Twelve impenetrable particles of unequal masses

Point particles of masses 2, 2, 3, 6, 4, 4, 6, 2, 4, 2, 2 and 6 keep that order in a hard box of length 1. H = −Σ(1/mᵢ)∂ᵢ², and ψ vanishes at every contact, so this is a billiard in a 12-simplex. Bound its ground energy E, in units of π².

Bounds are rounded outwards (lower ones down, upper ones up). Percentages come from the printed bounds.

Equal masses m are free fermions with E = 650/m, and adding mass lowers E, so 325/3 ≤ E ≤ 325.

Let s₀, …, s₁₂ be the gaps. Their product φ is positive, and its local energy Hφ/φ, whose minimum is a lower bound (Barta), is 1/(s₀s₁) + 1/(s₁s₂) + 2/(3s₂s₃) + 1/(3s₃s₄) + 1/(2s₄s₅) + 1/(2s₅s₆) + 1/(3s₆s₇) + 1/(s₇s₈) + 1/(2s₈s₉) + 1/(s₉s₁₀) + 1/(s₁₀s₁₁) + 1/(3s₁₁s₁₂). Apply AM–GM with the weights (8, 6, 6, 4, 5, 5, 3, 7, 4, 7, 6, 5)/66. The resulting monomial is least at s = (8, 14, 12, 10, 9, 10, 8, 10, 11, 11, 13, 11, 5)/132, so π²E ≥ 8×66³/(5⁵·8¹⁶·9⁹·10³⁰·11³³·12²⁴·13¹³·14²⁸·16¹²·18⁹·20¹⁰·24⁴·30⁵)^(1/66), or E ≥ 128.6.

Dropping the kinetic energy of every (k + 1)-th particle turns it into a wall that may stand anywhere. A block between walls costs e/length², and by Hölder the blocks together cost at least (Σ∛e)³. Unequal blocks are triangles and tetrahedra, certified by finite elements. Their e and all cube roots are rounded down.

k | frozen particles | blocks' masses and e | cost
1 | 1, 3, 5, 7, 9, 11 | (2) 1/2; (6) 1/6; (4) 1/4; (2) 1/2; (2) 1/2; (6) 1/6 | (0.793 + 0.550 + 0.629 + 0.793 + 0.793 + 0.550)³ ≥ 69.32
1 | 2, 4, 6, 8, 10, 12 | (2) 1/2; (3) 1/3; (4) 1/4; (6) 1/6; (4) 1/4; (2) 1/2 | (0.793 + 0.693 + 0.629 + 0.550 + 0.629 + 0.793)³ ≥ 68.26
2 | 1, 4, 7, 10 | (2, 3) 2.062; (4, 4) 5/4; (2, 4) 1.821; (2, 6) 1.555 | (1.272 + 1.077 + 1.221 + 1.158)³ ≥ 105.6
2 | 2, 5, 8, 11 | (2) 1/2; (3, 6) 1.214; (4, 6) 1.031; (4, 2) 1.821; (6) 1/6 | (0.793 + 1.066 + 1.010 + 1.221 + 0.550)³ ≥ 99.89
2 | 3, 6, 9, 12 | (2, 2) 5/2; (6, 4) 1.031; (6, 2) 1.555; (2, 2) 5/2 | (1.357 + 1.010 + 1.158 + 1.357)³ ≥ 116.3
3 | 1, 5, 9 | (2, 3, 6) 4.415; (4, 6, 2) 4.173; (2, 2, 6) 5.063 | (1.640 + 1.609 + 1.717)³ ≥ 122.4
3 | 2, 6, 10 | (2) 1/2; (3, 6, 4) 3.506; (6, 2, 4) 3.962; (2, 6) 1.555 | (0.793 + 1.519 + 1.582 + 1.158)³ ≥ 128.9
3 | 3, 7, 11 | (2, 2) 5/2; (6, 4, 4) 3.062; (2, 4, 2) 5.861; (6) 1/6 | (1.357 + 1.452 + 1.802 + 0.550)³ ≥ 137.4
3 | 4, 8, 12 | (2, 2, 3) 6.125; (4, 4, 6) 3.062; (4, 2, 2) 5.629 | (1.829 + 1.452 + 1.778)³ ≥ 129.4

Each particle moves in k of its k + 1 rows, so E ≥ 69.32 + 68.26 ≥ 137.5, E ≥ (105.6 + 99.89 + 116.3)/2 ≥ 160.8 and E ≥ (122.4 + 128.9 + 137.4 + 129.4)/3 ≥ 172.7. From above, try Πsᵃ, with a power a for each gap.

gap | adjacent Σ1/m | a | Σ(1/m)/(2a − 1) | mean s
s₀ | 1/2 | 5/4 | 1/3 | 3.5/49.5 = 0.071
s₁ | 1/2 + 1/2 = 1 | 7/4 | 2/5 | 4.5/49.5 = 0.091
s₂ | 1/2 + 1/3 = 5/6 | 3/2 | 5/12 | 4/49.5 = 0.081
s₃ | 1/3 + 1/6 = 1/2 | 5/4 | 1/3 | 3.5/49.5 = 0.071
s₄ | 1/6 + 1/4 = 5/12 | 5/4 | 5/18 | 3.5/49.5 = 0.071
s₅ | 1/4 + 1/4 = 1/2 | 5/4 | 1/3 | 3.5/49.5 = 0.071
s₆ | 1/4 + 1/6 = 5/12 | 5/4 | 5/18 | 3.5/49.5 = 0.071
s₇ | 1/6 + 1/2 = 2/3 | 3/2 | 1/3 | 4/49.5 = 0.081
s₈ | 1/2 + 1/4 = 3/4 | 3/2 | 3/8 | 4/49.5 = 0.081
s₉ | 1/4 + 1/2 = 3/4 | 3/2 | 3/8 | 4/49.5 = 0.081
s₁₀ | 1/2 + 1/2 = 1 | 7/4 | 2/5 | 4.5/49.5 = 0.091
s₁₁ | 1/2 + 1/6 = 2/3 | 3/2 | 1/3 | 4/49.5 = 0.081
s₁₂ | 1/6 | 1 | 1/6 | 3/49.5 = 0.061

With Σ(2a + 1) = 49.5 and the fourth column's sum, Dirichlet's integral gives π²E ≤ 48.5×47.5×(196/45)/4. A polynomial factor improves on it:

degree | terms | E ≤ | excess over 172.7 | time
0 | 1 | 254.2 | 47% | 9 ms
1 | 13 | 252.1 | 46% | 10 ms
2 | 91 | 233.0 | 35% | 30 ms
3 | 455 | 228.2 | 32% | 0.7 s

So 172.7 ≤ E ≤ 228.2, where the lower bound is that of k = 3. The last trial state has the mean gaps (0.072, 0.092, 0.086, 0.073, 0.068, 0.072, 0.068, 0.080, 0.083, 0.083, 0.091, 0.080, 0.052).